Density-matrix bounds for carbonyl fluoride (COF₂) along its umbrella motion at C, (8e, 8o)

The model geometry is planar C2v, with these bond lengths in Å: each C–F 1.32; C–O 1.16. Angle: F1–C–F2 107°. The three bonds of C make equal angles θ with a plane through it, and are tilted rigidly, at fixed azimuths, to θ = 0°, 10°, 15°, 20°, 25°, 30° and 40°. At each point H is the Coulomb Hamiltonian of 8 electrons in the 8 natural orbitals of a ¹A′ CASSCF/def2-SVP solution, with 12 inner orbitals (7 a′, 5 a″) kept full. This finite model is defined by its integrals in double precision, and its lower bounds say nothing about the continuum.

Orbitals at 10° (Cs labels; main atomic weights):
1 (a′): σ(C–F, C–O); O 2p 44%, C 2s 27%
2 (a′): σ(C–F, C–O); F 2p 45%, C 2p 28%
3 (a″): σ(C–F); F 2p 74%, C 2p 21%
4 (a′): π(C–O); O 2p 65%, C 2p 30%
5 (a′): π*(C–O); C 2p 48%, O 2p 31%
6 (a′): σ*(C–F, C–O); C 2s 44%, F 2p 21%
7 (a′): σ*(C–O); C 2p 42%, O 2p 18%, non-valence 16%
8 (a″): σ*(C–F); C 2p 50%, F 2p 18%, non-valence 19%

E(θ) is H's lowest singlet eigenvalue, in millihartree (mEh) from −311.339 hartree. The correlation energy will mean its depth below the restricted Hartree–Fock solution of H that is reached from Φ, the closed-shell determinant of these orbitals with most weight in that state. How do the lower bounds hold up along this path, and do MP2 or coupled cluster fall below them?

Energy bounds are rounded outwards (lower ones down, upper ones up), and MP2, CCSD and CCSD(T) energies towards E. The bounds' gaps, and the percentages that follow, come from the printed numbers.

⟨H⟩ is linear in the one- and two-electron density matrices (the moments), so its minimum under conditions that every state obeys is a lower bound, here certified in interval arithmetic. The minimizing moments are called the optimum. With annihilators a, occupations n = a†a and their total N, ⟨B†B⟩ ≥ 0 for any linear combination B of monomials aa (D), a†a† (Q) or a†a (G). For aaa (T1) or a†aa (T2), the three-electron terms cancel in ⟨B†B + BB†⟩ ≥ 0. The moments are spin-invariant, and obey the sum rules ⟨X(N − 8)⟩ = ⟨XS_z⟩ = 0 for X = 1 or a†a.

Full CI gives the trial state Ψ (¹A′), which is numerically exact, so the gaps below are the lower bounds' own slack.
θ | natural occupations | weight of Φ | correlation energy | E ≤
0° | 1.98 1.98 1.98 1.95 0.05 0.03 0.02 0.02 | 0.95 | 115 | −139.070
10° | 1.98 1.98 1.98 1.94 0.06 0.02 0.02 0.02 | 0.94 | 119 | −119.624
15° | 1.99 1.98 1.98 1.93 0.07 0.02 0.02 0.02 | 0.94 | 123 | −94.255
20° | 1.99 1.98 1.98 1.91 0.09 0.02 0.02 0.02 | 0.93 | 130 | −56.467
25° | 1.99 1.98 1.97 1.88 0.12 0.02 0.02 0.02 | 0.91 | 139 | −3.233
30° | 1.99 1.98 1.97 1.84 0.17 0.02 0.02 0.01 | 0.89 | 151 | 70.737
40° | 1.99 1.97 1.97 1.76 0.25 0.03 0.03 0.02 | 0.85 | 168 | 326.100

Lower bounds, with each gap as a share of the correlation energy:
θ | DQ | DQG | DQG+T1 | DQG+T1+T2
0° | −420 (244%) | −147.88 (7.7%) | −141.14 (1.8%) | −139.261 (0.17%)
10° | −405 (240%) | −128.95 (7.8%) | −121.89 (1.9%) | −119.816 (0.16%)
15° | −386 (237%) | −104.33 (8.2%) | −96.75 (2.0%) | −94.453 (0.16%)
20° | −358 (232%) | −67.50 (8.5%) | −59.29 (2.2%) | −56.678 (0.16%)
25° | −319 (227%) | −15.38 (8.7%) | −6.51 (2.4%) | −3.464 (0.17%)
30° | −265 (222%) | 57.36 (8.9%) | 66.87 (2.6%) | 70.472 (0.18%)
40° | −83 (244%) | 310.02 (9.6%) | 320.84 (3.1%) | 325.728 (0.22%)
mean seconds | 0.4 | 0.6 | 1.4 | 9.5

Next is the DQG optimum, uncertified. An eigenvalue is the least value of a condition's mean square over B with coefficients of norm 1 (– if above −10⁻⁵).
θ | DQG gap | largest difference from Ψ's occupations | T1 eigenvalue | T2 eigenvalue | gap closed by T1
0° | 8.81 | 0.0053 | −0.0050 | −0.0076 | 77%
10° | 9.326 | 0.0067 | −0.0050 | −0.0078 | 76%
15° | 10.075 | 0.0083 | −0.0052 | −0.0081 | 75%
20° | 11.033 | 0.0098 | −0.0054 | −0.0084 | 74%
25° | 12.147 | 0.011 | −0.0057 | −0.0088 | 73%
30° | 13.377 | 0.012 | −0.0062 | −0.0096 | 71%
40° | 16.08 | 0.0091 | −0.0069 | −0.012 | 67%

At 10°, Ψ has the leading weights |22220000⟩ 0.943, |22202000⟩ 0.022, |21120101⟩ 0.0046 (digits are occupations of that point's natural orbitals, in order). The DQG optimum violates T1, for example on orbitals 1 [σ(C–F, C–O)], 4 [π(C–O)], 5 [π*(C–O)] and 6 [σ*(C–F, C–O)]. Take B₁ = a₆↑a₄↑a₁↑ and B₂ = a₅↑a₄↑a₁↑ (braces are anticommutators).
rounded mean of | Ψ | DQG
{B₁†, B₁} = n₁↑n₄↑n₆↑ + (1−n₁↑)(1−n₄↑)(1−n₆↑) = 1 − n₁↑ − n₄↑ − n₆↑ + n₁↑n₄↑ + n₁↑n₆↑ + n₄↑n₆↑ | 0.0084 | 0.0058
{B₂†, B₂} = n₁↑n₄↑n₅↑ + (1−n₁↑)(1−n₄↑)(1−n₅↑) | 0.0014 | 0.0007
{B₁†, B₂} = [n₁↑n₄↑ − (1−n₁↑)(1−n₄↑)]a†₆↑a₅↑ = −(1 − n₁↑ − n₄↑)a†₆↑a₅↑ | −0.0032 | −0.0035
In the last column the cross term's size exceeds the Cauchy–Schwarz limit √(0.0058×0.0007) = 0.0020. For B = B₁ + 2B₂, ⟨B†B + BB†⟩ = 0.0058 + 4×0.0007 − 4×0.0035 = −0.0054, against 0.0012 in Ψ. Alone, this 2×2 block gives E ≥ −128.83, closing 1.3% of the gap.

That optimum also violates T2, for example on orbitals 4 [π(C–O)], 5 [π*(C–O)] and 6 [σ*(C–F, C–O)]. Take B₁ = a†₆↓a₆↑a₄↑ and B₂ = a†₆↓a₅↑a₄↑.
rounded mean of | Ψ | DQG
{B₁†, B₁} = n₄↑n₆↑(1−n₆↓) + (1−n₄↑)(1−n₆↑)n₆↓ = n₆↓ + n₄↑n₆↑ − n₄↑n₆↓ − n₆↑n₆↓ | 0.0072 | 0.0045
{B₂†, B₂} = n₄↑n₅↑(1−n₆↓) + (1−n₄↑)(1−n₅↑)n₆↓ | 0.0014 | 0.0005
{B₁†, B₂} = [n₄↑(1−n₆↓) − (1−n₄↑)n₆↓]a†₆↑a₅↑ = (n₄↑ − n₆↓)a†₆↑a₅↑ | −0.0023 | −0.0028
In the last column the cross term's size exceeds the Cauchy–Schwarz limit √(0.0045×0.0005) = 0.0015. For B = B₁ + 2B₂, ⟨B†B + BB†⟩ = 0.0045 + 4×0.0005 − 4×0.0028 = −0.0047, against 0.0036 in Ψ. Alone, this 2×2 block gives E ≥ −128.93, closing 0.2% of the gap.

At 40°, where the DQG gap is largest in mEh, Ψ has the leading weights |22220000⟩ 0.847, |22202000⟩ 0.112, |21120110⟩ 0.0062. The DQG optimum violates T2, for example on orbitals 5 [π*(C–O)] and 6, 7 [σ*(C–F)]. Take B₁ = a†₇↓a₆↑a₅↑ and B₂ = a†₆↓a₇↑a₅↑.
rounded mean of | Ψ | DQG
{B₁†, B₁} = n₅↑n₆↑(1−n₇↓) + (1−n₅↑)(1−n₆↑)n₇↓ = n₇↓ + n₅↑n₆↑ − n₅↑n₇↓ − n₆↑n₇↓ | 0.0069 | 0.0055
{B₂†, B₂} = n₅↑(1−n₆↓)n₇↑ + (1−n₅↑)n₆↓(1−n₇↑) | 0.0062 | 0.0050
{B₁†, B₂} = −[n₅↑ + (1−n₅↑)]a†₆↑a†₆↓a₇↓a₇↑ = −a†₆↑a†₆↓a₇↓a₇↑ | −0.0046 | −0.0062
In the last column the cross term's size exceeds the Cauchy–Schwarz limit √(0.0055×0.0050) = 0.0052. For B = B₁ + B₂, ⟨B†B + BB†⟩ = 0.0055 + 0.0050 − 2×0.0062 = −0.0019, against 0.0039 in Ψ. Alone, this 2×2 block gives E ≥ 310.06, closing 0.2% of the gap.

That optimum also violates T1, for example on orbitals 4 [mixed], 5 [π*(C–O)] and 7 [σ*(C–F)]. For B = a₇↑a₅↑a₄↑, {B†, B} = n₄↑n₅↑n₇↑ + (1−n₄↑)(1−n₅↑)(1−n₇↑) = 1 − n₄↑ − n₅↑ − n₇↑ + n₄↑n₅↑ + n₄↑n₇↑ + n₅↑n₇↑ has the mean 0.0012 in Ψ, but −0.0009 in that optimum. Alone, this inequality gives E ≥ 310.04, closing 0.1% of the gap.

MP2, CCSD (iterated from the CISD amplitudes) and CCSD(T) are floating-point values for the same H, on the restricted Hartree–Fock solution that Φ relaxes to.
θ | HOMO–LUMO gap (hartree) | MP2 | CCSD | CCSD(T)
0° | 0.95 | −113.3 | −138.51 | −138.85
10° | 0.87 | −92.7 | −118.99 | −119.39
15° | 0.80 | −65.7 | −93.53 | −93.99
20° | 0.74 | −25.5 | −55.60 | −56.16
25° | 0.67 | 31.3 | −2.19 | −2.86
30° | 0.61 | 109.9 | 72.03 | 71.21
40° | 0.53 | 374.3 | 328.9 | 326.58
All the values shown lie above the upper bounds, and so above E.

One point's lower bound and another's upper bound enclose E(40°) − E(0°), which the trial energies put at 465.17.
conditions | at least | at most | width over that
DQG | 310.02 − (−139.070) = 449.09 | 326.100 − (−147.88) = 473.98 | 5.4%
DQG+T1 | 320.84 − (−139.070) = 459.91 | 326.100 − (−141.14) = 467.24 | 1.6%
DQG+T1+T2 | 325.728 − (−139.070) = 464.798 | 326.100 − (−139.261) = 465.361 | 0.12%
DQG proves that 0° is the lowest of these points in this orbital space, whereas DQ cannot rule out 10°, 15°, 20°, 25° or 30°.